Two-sided bounds on the lowest ¹S level of the two-electron ion with Z = 0.93

Two electrons move in continuous space around a fixed nucleus of charge 0.93. In atomic units,
H = p₁²/2 + p₂²/2 − 0.93/r₁ − 0.93/r₂ + 1/r₁₂.
The ¹S sector has L = 0, even parity and symmetry in the positions of 1 and 2. Its continuum starts at E∞ = −0.43245, the 1s energy of the one-electron ion. Enclose its lowest level E₁, relative to the binding energy B₁ = E∞ − E₁.

Bounds and the final range are rounded outwards (lower ends down, upper ends up). Gaps, shortfalls and percentages in the text come from the printed numbers, unless stated otherwise.

Dropping the repulsion. Removing the positive term 1/r₁₂ lowers every level and leaves the hydrogenic energies −0.43245/n₁² − 0.43245/n₂², of which those with both particles above 1s lie in the continuum. So E₁ ≥ −0.864900 (1s²), E₂ ≥ −0.540563 (1s2s) and E₃ ≥ −0.480500 (1s3s). These products are symmetrized. The radial functions begin 1s ∝ exp(−0.93r), 2s ∝ (1 − 0.465r) exp(−0.465r) and 3s ∝ (1 − 0.62r + 0.0641r²) exp(−0.31r).

Bazley's projection. Part of the repulsion can be put back: summed over the lowest j of these states, Cauchy–Schwarz gives 1/r₁₂ ≥ Σ |m⟩(D⁻¹)ₘₙ⟨n| with Dₘₙ = ⟨m|r₁₂|n⟩. For 1s², 1s2s and 1s3s,
D ≈ [2.35, −0.685, −0.288; −0.685, 6.64, −1.96; −0.288, −1.96, 14.6],
D⁻¹ ≈ [0.442, 0.0502, 0.0155; 0.0502, 0.163, 0.0228; 0.0155, 0.0228, 0.0719],
whose diagonal keeps 76%, 75% and 73% of their mean repulsions 0.581, 0.216 and 0.0979. Adding such a matrix, unrounded, to the j energies and diagonalizing gives the bounds below, for some of the j tried. States left out keep their energies, and are named in brackets where they set a bound.
j | up to | E₁ ≥ | E₂ ≥
1 | 1s² | −0.540563 (1s2s) | −0.480500 (1s3s)
2 | 1s2s | −0.480500 (1s3s) | −0.459479 (1s4s)
3 | 1s3s | −0.459479 (1s4s) | −0.455646
8 | 1s8s | −0.455642 | −0.437789 (1s9s)
9 | 1s9s | −0.455642 | −0.436775 (1s10s)
12 | 1s12s | −0.455640 | −0.435009 (1s13s)
14 | 1s14s | −0.455640 | −0.434372 (1s15s)
15 | 1s15s | −0.455640 | −0.434140 (1s16s)

Temple and Lehmann. Take the bound on E₂ as ρ = −0.43414. No level lies between E₁ and ρ, so (H − E₁)(H + 0.43414) ≥ 0. Any ψ with ⟨H⟩ < −0.43414 and variance σ² then gives E₁ ≥ ⟨H⟩ − σ²/(−0.43414 − ⟨H⟩). Temple's bound uses the lowest Rayleigh–Ritz function, and Lehmann's the function that maximizes the right-hand side, among
ψ = P(Ω) exp(−0.93r₁ − 0.43r₂) + P(Ω − 2) exp(−1.6r₁ − 1.6r₂) + (1 ↔ 2),
where each P(n) is any polynomial of degree n in r₁, r₂, r₁₂ (absent for n < 0). For φ = exp(−0.93r₁ − 0.43r₂), with θᵢ the angle at particle i,
Hφ/φ ≈ −0.5249 − 0.5/r₂ + 1/r₁₂,
[H, r₁₂]φ/φ ≈ −2/r₁₂ + 0.93 cos θ₁ + 0.43 cos θ₂,
so a factor 1 + 0.5r₁₂ cancels φ's pole at r₁₂ = 0. The table gives the Ritz upper bound, that function's variance, the two lower bounds, and the gap from Lehmann to Ritz.
Ω | terms | Ritz | σ² | Temple | Lehmann | gap/B₁ | seconds
0 | 1 | −0.4049 | 0.0789 | – | – | – | 0.01
1 | 4 | −0.4359 | 0.00312 | −2.3 | −2.0 | 310 | 0.01
2 | 11 | −0.43697 | 0.00136 | −0.92 | −0.64 | 41 | 0.03
3 | 23 | −0.43738 | 1.44e-4 | −0.482 | −0.463 | 5.1 | 0.08
5 | 69 | −0.43744 | 7.67e-6 | −0.4398 | −0.43790 | 0.092 | 0.4
7 | 154 | −0.437451 | 7.04e-7 | −0.43767 | −0.437479 | 0.0056 | 2
9 | 290 | −0.4374512 | 9.13e-8 | −0.437479 | −0.4374565 | 0.0011 | 8
Up to Ω = 0 the Ritz value exceeds −0.43414, so no lower bound is given. At Ω = 2, by the unrounded values, Lehmann gives up about 3.2e-4 in ⟨H⟩ to cut σ² from 0.00136 to 4.94e-4. Interval arithmetic certifies −0.4374565 ≤ E₁ ≤ −0.4374512, and the upper bound gives the scale B₁ ≈ 0.005001.

Uncertified moments of three trial functions for E₁, where a cusp is the mean logarithmic slope of ψ at contact:
function | Ritz, Ω = 2 | Lehmann, Ω = 2 | Ritz, Ω = 9
⟨r₁⟩ = ⟨r₂⟩ | 3.224 | 3.187 | 3.485
⟨r₁₂⟩ | 5.314 | 5.226 | 5.824
⟨1/r₁₂⟩ | 0.2587 | 0.2567 | 0.2499
cusp in r₁ (Kato's value: −0.93) | −0.9222 | −0.9294 | −0.9299
cusp in r₁₂ (Kato's value: 0.5) | 0.362 | 0.425 | 0.499

Lehmann's bound on E₁ at Ω = 5, with other proved values of ρ, each rounded down, and its shortfall from the upper bound −0.4374512:
level that ρ bounds, and how | ρ | E₁ ≥ | shortfall/B₁
E₂, Bazley, j = 9 | −0.436775 | −0.43970 | 0.45
E₂, as above | −0.43414 | −0.43790 | 0.090

Where the slack in E₁ is. By quadrature, each range of the larger distance holds these shares of the Ritz function's probability and variance:
max(r₁, r₂) | probability at Ω = 5 | σ² at Ω = 2 | σ² at Ω = 5
below 0.5 | < 0.1% | 10.3% | 48.2%
0.5 to 2 | 9.2% | 72.0% | 19.9%
2 to 6 | 60.0% | 13.3% | 17.3%
6 to 10 | 20.9% | 3.2% | 5.6%
above 10 | 9.9% | 1.2% | 9.0%

Bazley's slack. At j = 15, with an eigenvector of about 0.842 1s² − 0.539 1s2s − 0.024 1s4s − 0.016 1s3s + …, the bound E₁ ≥ −0.455640 falls short of the best upper bound by 3.6 B₁. By the unrounded bounds, adding the single state 2s² recovers 0.0049% of the shortfall, 2p² 7.9%, 2s3s 0.0088%, 2p3p 1.1%, 3s² 0.0016% and 3p² 0.046%. These gains needn't add, and these states together recover 11%.

What follows. Far out, the outer electron feels a net Coulomb repulsion, yet Ω = 1 already proves binding, and B₁ is 1.16% of |E∞|. These bounds don't exclude a second ¹S level, which would be bound by at most 0.00169. One unit of energy is about 27.211 eV, and the approximate values come from the lower ends. The last 3 columns show how far each lower bound falls short of the best upper one, divided by that level's scale.
k | Bₖ | ≈ Bₖ in eV | no repulsion | Bazley | Lehmann
1 | 0.0050012 to 0.0050065 | 0.136 | 85 | 3.6 | 0.0011